A local average in the hard-core lattice gas on the Lieb lattice with two types of bond

The infinite Lieb lattice has sites A, B and C in each cell (x,y). With a bare letter meaning cell 0, the bonds of type 1 are the translates of A–B and A–C; those of type 2 are the translates of A–B(−1,0) and A–C(0,−1). Each site holds n = 0 or 1 particles. The Boltzmann weight has a factor (1 − nᵢnⱼ) for each bond of type 1, 6^(nᵢnⱼ) for each bond of type 2 and 2^nᵢ for each site. Bound ⟨nᵢ⟩ on site B, averaged over the lattice's symmetries, in any periodic Gibbs state.

Bounds are rounded outwards (lower ones down, upper ones up), and the gaps between them come from the printed numbers.

Averaging over lattice symmetries keeps a state Gibbs. In a Gibbs state any finite set of free sites has Boltzmann probabilities given its boundary (the Dobrushin–Lanford–Ruelle equations), but the boundary's distribution is unknown. So any quantity's average lies between its least and greatest conditional mean, and terms that average to zero by symmetry may be added to it first. The tables give these conditional means, with one boundary state for each distinct row of means, and in each ⟨X⟩ is the wanted average. Boundary states that break an exclusion, or leave the free sites no allowed state, cannot occur and are left out.

Let site 0 = B be free, with the boundary 1 = A, 2 = A(1,0). Take X = n₀, Y = n₁ and V = n₂. By symmetry ⟨Y⟩ = ⟨V⟩.
boundary | odds 0:1 | X | Y | V | X + (1/3)(Y − V)
00 | 1:2 | 2/3 | 0 | 0 | 2/3
01 | 1:12 | 12/13 | 0 | 1 | 0.590
10 | 1:0 | 0 | 1 | 0 | 0.333
11 | 1:0 | 0 | 1 | 1 | 0
X is least at 10 and 11, so ⟨X⟩ ≥ 0. X + (1/3)(Y − V) is greatest at 00, so ⟨X⟩ ≤ 2/3.

Let sites 0 = A and 1 = B be free, with the boundary 2 = C, 3 = B(−1,0), 4 = C(0,−1), 5 = A(1,0). Take X = n₁, Y = n₀n₃, V = n₁n₅ and W = n₂. By symmetry ⟨Y⟩ = ⟨V⟩ and ⟨X⟩ = ⟨W⟩.
boundary | odds 00:01:10 | X | Y | V | W | X + (19/32)(Y − V) + (8/7)(X − W) | X + (1/2)(Y − V) + (2/9)(X − W)
0000 | 1:2:2 | 2/5 | 0 | 0 | 0 | 0.857 | 0.489
0001 | 1:12:2 | 4/5 | 0 | 4/5 | 0 | 1.239 | 0.578
0010 | 1:2:12 | 2/15 | 0 | 0 | 0 | 2/7 | 0.163
0011 | 1:12:12 | 12/25 | 0 | 12/25 | 0 | 0.744 | 0.347
0100 | 1:2:12 | 2/15 | 4/5 | 0 | 0 | 0.761 | 0.563
0101 | 1:12:12 | 12/25 | 12/25 | 12/25 | 0 | 1.029 | 0.587
0110 | 1:2:72 | 2/75 | 24/25 | 0 | 0 | 0.627 | 0.513
0111 | 1:12:72 | 12/85 | 72/85 | 12/85 | 0 | 0.722 | 0.525
1000 | 1:2:0 | 2/3 | 0 | 0 | 1 | 2/7 | 16/27
1001 | 1:12:0 | 12/13 | 0 | 12/13 | 1 | 0.287 | 0.444
X + (19/32)(Y − V) + (8/7)(X − W) is least at 0010 and 1000, so ⟨X⟩ ≥ 2/7. X + (1/2)(Y − V) + (2/9)(X − W) is greatest at 1000, so ⟨X⟩ ≤ 16/27.

Let sites 0 = A, 1 = B and 2 = C be free, with the boundary 3 = B(−1,0), 4 = C(0,−1), 5 = A(1,0), 6 = A(0,1). Take X = (n₁ + n₂)/2, Y = (n₀n₃ + n₀n₄)/2, V = (n₁n₅ + n₂n₆)/2 and W = (n₃ + n₄)/2. By symmetry ⟨Y⟩ = ⟨V⟩ and ⟨X⟩ = ⟨W⟩.
boundary | odds 000:001:010:011:100 | X | Y | V | W | X + (1/2)(Y − V) − (1/42)(X − W) | X + (7/17)(Y − V) − (2/31)(X − W)
0000 | 1:2:2:4:2 | 6/11 | 0 | 0 | 0 | 0.532 | 0.510
0001 | 1:12:2:24:2 | 31/41 | 0 | 18/41 | 0 | 0.519 | 367/697
0011 | 1:12:12:144:2 | 52/57 | 0 | 52/57 | 0 | 0.434 | 0.478
0100 | 1:2:2:4:12 | 2/7 | 2/7 | 0 | 1/2 | 85/196 | 0.417
0101 | 1:12:2:24:12 | 31/51 | 2/17 | 6/17 | 1/2 | 0.488 | 0.504
0111 | 1:12:12:144:12 | 156/181 | 6/181 | 156/181 | 1/2 | 0.439 | 0.497
1100 | 1:2:2:4:72 | 2/27 | 8/9 | 0 | 1 | 0.541 | 0.500
1101 | 1:12:2:24:72 | 31/111 | 24/37 | 6/37 | 1 | 0.540 | 0.526
1111 | 1:12:12:144:72 | 156/241 | 72/241 | 156/241 | 1 | 0.481 | 0.5265
X + (1/2)(Y − V) − (1/42)(X − W) is least at 0100, so ⟨X⟩ ≥ 85/196. X + (7/17)(Y − V) − (2/31)(X − W) is greatest at 0001, so ⟨X⟩ ≤ 367/697.

Using every such identity gives a linear program for the boundary states' probabilities. Each row below adds one set of free sites, which replaces any that it contains. Gaps are relative to |⟨nᵢ⟩|, which is 0.493 at the last row's midpoint.
region added | unknowns | ⟨nᵢ⟩ ≥ | ⟨nᵢ⟩ ≤ | gap | time
each single site | 14 | 0.349 | 0.667 | 65% | 0.01 s
B(−1,0), A | 16 | 0.352 | 0.667 | 64% | <0.01 s
A, B | 32 | 0.460 | 0.515 | 11% | 0.02 s
C(0,−1), B(−1,0), A | 26 | 0.462 | 0.515 | 11% | 0.01 s
A, B, C | 20 | 0.473 | 0.506 | 6.7% | 0.01 s
C(0,−1), B(−1,0), A, B | 26 | 0.477 | 0.503 | 5.3% | 0.02 s
C(0,−1), B(−1,0), A, B, C | 10 | 0.477 | 0.503 | 5.3% | <0.01 s
B(−1,0), A, B, C, B(−1,1), A(0,1) | 74 | 0.486 | 0.499 | 2.6% | 0.04 s
B(−1,0), A, B, C, B(−1,1), A(0,1), B(0,1) | 74 | 0.4876 | 0.4968 | 1.9% | 0.05 s
C(0,−1), B(−1,0), A, B, C, B(−1,1), A(0,1), B(0,1) | 64 | 0.4886 | 0.4967 | 1.6% | 0.06 s

In row 10, the range is [0.1288, 0.8910] from one region and its own symmetries alone, [0.4820, 0.5011] with identities between single sites and [0.4882, 0.4979] with those between pairs. With the weight 6^(nᵢnⱼ) changed to w^(nᵢnⱼ), row 10 gives [0.5062, 0.5090] at w = 5/2, [0.4943, 0.5002] at w = 4, [0.4850, 0.4957] at w = 10 and [0.4770, 0.4974] at w = 20.